A sum of squares for a Heisenberg magnet on a Möbius ladder of four rungs

Site i has spin sᵢ and spin vector Sᵢ (ħ = 1). Enclose the lowest eigenvalue E₀ of
  (a) H = −S₁·S₂ − S₁·S₅ + 2S₁·S₈ − S₂·S₃ − S₂·S₆ − S₃·S₄ − S₃·S₇ + 2S₄·S₅ − S₄·S₈ + S₅·S₆ − S₆·S₇ + S₇·S₈, with all spins 1/2
  (b) H = S₁·S₂ + 3S₁·S₅ + S₁·S₈ + S₂·S₃ + 3S₂·S₆ + S₃·S₄ + 3S₃·S₇ + S₄·S₅ + 3S₄·S₈ + S₅·S₆ + S₆·S₇ + S₇·S₈, with all spins 1/2

Bounds are rounded outwards (lower ones down, upper ones up). Percentages come from the rounded numbers as printed.

(a) The aim is to write the energy as a constant plus squares A†A, whose means cannot be negative. Write [i j] for 4Sᵢ·Sⱼ. For spins ½, [i j]² = 3 − 2[i j] and [i j][j k] + [j k][i j] = 2[i k]. H is unchanged by the site permutation (1 4)(2 3)(5 8)(6 7). Average the ground state over the group that this generates, and write ≃ between operators that then have equal means. Let K = 4H ≃ −2[1 2] − 2[1 5] + 4[1 8] − [2 3] − 2[2 6] + 2[5 6] − [6 7], and take
  A₁ = 9 − 3[1 2] − 3[2 3] − 4[2 6]
    A₁² = 183 − 72[1 2] − 72[2 3] − 104[2 6] + 18[1 3] + 24[1 6] + 24[3 6] ≃ 183 − 72[1 2] − 72[2 3] − 104[2 6] + 18[1 3] + 24[1 6] + 24[2 7]
  A₂ = [1 3] + 4[3 4] + 3[3 5]
    A₂² = 78 − 2[1 3] + 8[1 4] + 6[1 5] − 32[3 4] + 24[4 5] − 18[3 5] ≃ 78 − 2[1 3] + 8[1 4] + 6[1 5] − 32[1 2] + 24[1 8] − 18[2 8]
  A₃ = 23 + 6[1 8] + [2 8] − 3[4 8] + 4[7 8]
    A₃² = 715 + 204[1 8] + 44[2 8] − 156[4 8] + 152[7 8] + 12[1 2] − 36[1 4] + 48[1 7] − 6[2 4] + 8[2 7] − 24[4 7] ≃ 715 + 204[1 8] + 44[2 8] − 156[1 5] + 152[5 6] + 12[1 2] − 36[1 4] + 48[1 7] − 6[1 3] + 8[2 7] − 24[1 6]
  A₄ = 5[1 7] − 2[2 7] + 2[4 7] + [6 7] + 2[7 8]
    A₄² = 114 − 50[1 7] − 20[1 2] + 20[1 4] + 10[1 6] + 20[1 8] − 8[2 7] − 8[2 4] − 4[2 6] − 8[2 8] − 8[4 7] + 4[4 6] + 8[4 8] − 2[6 7] + 4[6 8] − 8[7 8] ≃ 114 − 46[1 7] − 20[1 2] + 20[1 4] + 2[1 6] + 20[1 8] − 8[2 7] − 8[1 3] − 4[2 6] − 8[2 8] + 8[1 5] − 2[6 7] + 4[5 7] − 8[5 6]
Let W = A₁² + 2A₂² + A₃² + A₄², and compare it with the energy term by term:
operator | coefficient in W | in 72K
[1 2] | −72 + 2·(−32) + 12 − 20 = −144 | −144
[1 5] | 2·6 − 156 + 8 = −136 | −144
[1 8] | 2·24 + 204 + 20 = 272 | 288
[2 3] | −72 | −72
[2 6] | −104 − 4 = −108 | −144
[5 6] | 152 − 8 = 144 | 144
[6 7] | −2 | −72
[1 3] | 18 + 2·(−2) − 6 − 8 = 0 | 0
[1 6] | 24 − 24 + 2 = 2 | 0
[2 7] | 24 + 8 − 8 = 24 | 0
[1 4] | 2·8 − 36 + 20 = 0 | 0
[2 8] | 2·(−18) + 44 − 8 = 0 | 0
[1 7] | 48 − 46 = 2 | 0
[5 7] | 4 | 0
1 | 183 + 2·78 + 715 + 114 = 1168 | 0
So 72K ≃ W − 1168 − 8[1 5] + 16[1 8] − 36[2 6] − 70[6 7] − 24[2 7] − 2[1 7] − 2[1 6] − 4[5 7]. As ⟨W⟩ ≥ 0 and each bracket is −3 or 1, 4E₀ ≥ (−1168 − 8 − 48 − 36 − 70 − 24 − 2 − 2 − 4)/72 = −227/12 ≥ −18.9167.

For an upper bound, take the state with
  the singlets S₁·S₈ = S₄·S₅ = −3/4
  S₂ᶻ = S₃ᶻ = S₆ᶻ = S₇ᶻ = 1/2
A bond between separate factors of the state gives ⟨Sᵢᶻ⟩⟨Sⱼᶻ⟩. This gives ⟨H⟩ = 2·(−3/4) − (1/2)·(1/2) − (1/2)·(1/2) − (1/2)·(1/2) + 2·(−3/4) − (1/2)·(1/2) = −4.

Hence −4.7292 ≤ E₀ ≤ −4, a gap of 18% of the trial energy's depth below the spectrum's mean (at 0). Numerically (uncertified) E₀ ≈ −4.4603, so the upper bound has 63% of the slack.

(b) H is unchanged by the site permutations (1 2 3 4 5 6 7 8) and (1 3)(4 8)(5 7). Average the ground state over the group that these generate, and write ≃ between operators that then have equal means. Let K = 4H ≃ 8[1 2] + 12[1 5], and take
  A₁ = 2[1 8] + 6[2 8] + 11[3 8] + 2[5 8] + 6[6 8] + 7[7 8]
    A₁² = 750 − 8[1 8] + 24[1 2] + 44[1 3] + 8[1 5] + 24[1 6] + 28[1 7] − 72[2 8] + 132[2 3] + 24[2 5] + 72[2 6] + 84[2 7] − 242[3 8] + 44[3 5] + 132[3 6] + 154[3 7] − 8[5 8] + 24[5 6] + 28[5 7] − 72[6 8] + 84[6 7] − 98[7 8] ≃ 750 + 158[1 2] + 234[1 5] + 14[1 4]
Let W = A₁²:
operator | in W | in 20K
[1 2] | 158 | 160
[1 5] | 234 | 240
[1 4] | 14 | 0
1 | 750 | 0
So 20K ≃ W − 750 + 2[1 2] + 6[1 5] − 14[1 4]. Thus 4E₀ ≥ (−750 − 6 − 18 − 14)/20 = −197/5 = −39.4.

For an upper bound, take a + 4b + c + d, where a = (1,2)(3,7)(4,8)(5,6), b = (1,5)(2,6)(3,7)(4,8), c = (1,5)(2,3)(4,8)(6,7), d = (1,5)(2,6)(3,4)(7,8) are products of singlets (↑↓ − ↓↑)/√2. Between two of them, Sᵢ·Sⱼ is −3/4 or 3/4 times the overlap if their bonds link i to j in an odd or even number of steps, and otherwise 0. So
  ⟨a|H|a⟩ = (3/4)(−1 − 3 − 3 − 1) = −6
  ⟨a|b⟩ = 1/2, ⟨a|H|b⟩ = (3/8)(−1 − 3 − 3 − 3 − 3 − 1) = −21/4
  ⟨a|c⟩ = 1/4, ⟨a|H|c⟩ = (3/16)(−1 − 3 − 1 − 3 − 3 − 3 − 1 − 1) = −3
  ⟨a|d⟩ = 1/4, ⟨a|H|d⟩ = (3/16)(−1 − 3 − 3 − 1 − 3 − 3 − 1 − 1) = −3
  ⟨b|H|b⟩ = (3/4)(−3 − 3 − 3 − 3) = −9
  ⟨b|c⟩ = 1/2, ⟨b|H|c⟩ = (3/8)(−3 − 1 − 3 − 3 − 3 − 1) = −21/4
  ⟨b|d⟩ = 1/2, ⟨b|H|d⟩ = (3/8)(−3 − 3 − 1 − 3 − 3 − 1) = −21/4
  ⟨c|H|c⟩ = (3/4)(−3 − 1 − 3 − 1) = −6
  ⟨c|d⟩ = 1/4, ⟨c|H|d⟩ = (3/16)(−3 − 1 − 3 − 1 − 3 − 3 − 1 − 1) = −3
  ⟨d|H|d⟩ = (3/4)(−3 − 3 − 1 − 1) = −6
and ⟨H⟩ = [−6 + 8·(−21/4) + 2·(−3) + 2·(−3) + 16·(−9) + 8·(−21/4) + 8·(−21/4) − 6 + 2·(−3) − 6]/[1 + 8·(1/2) + 2·(1/4) + 2·(1/4) + 16 + 8·(1/2) + 8·(1/2) + 1 + 2·(1/4) + 1] = −612/65 ≤ −9.4153.

Hence −9.85 ≤ E₀ ≤ −9.4153, a gap of 4.6% of the trial energy's depth below the spectrum's mean (at 0). Numerically E₀ ≈ −9.5492, so the lower bound has 69% of the slack.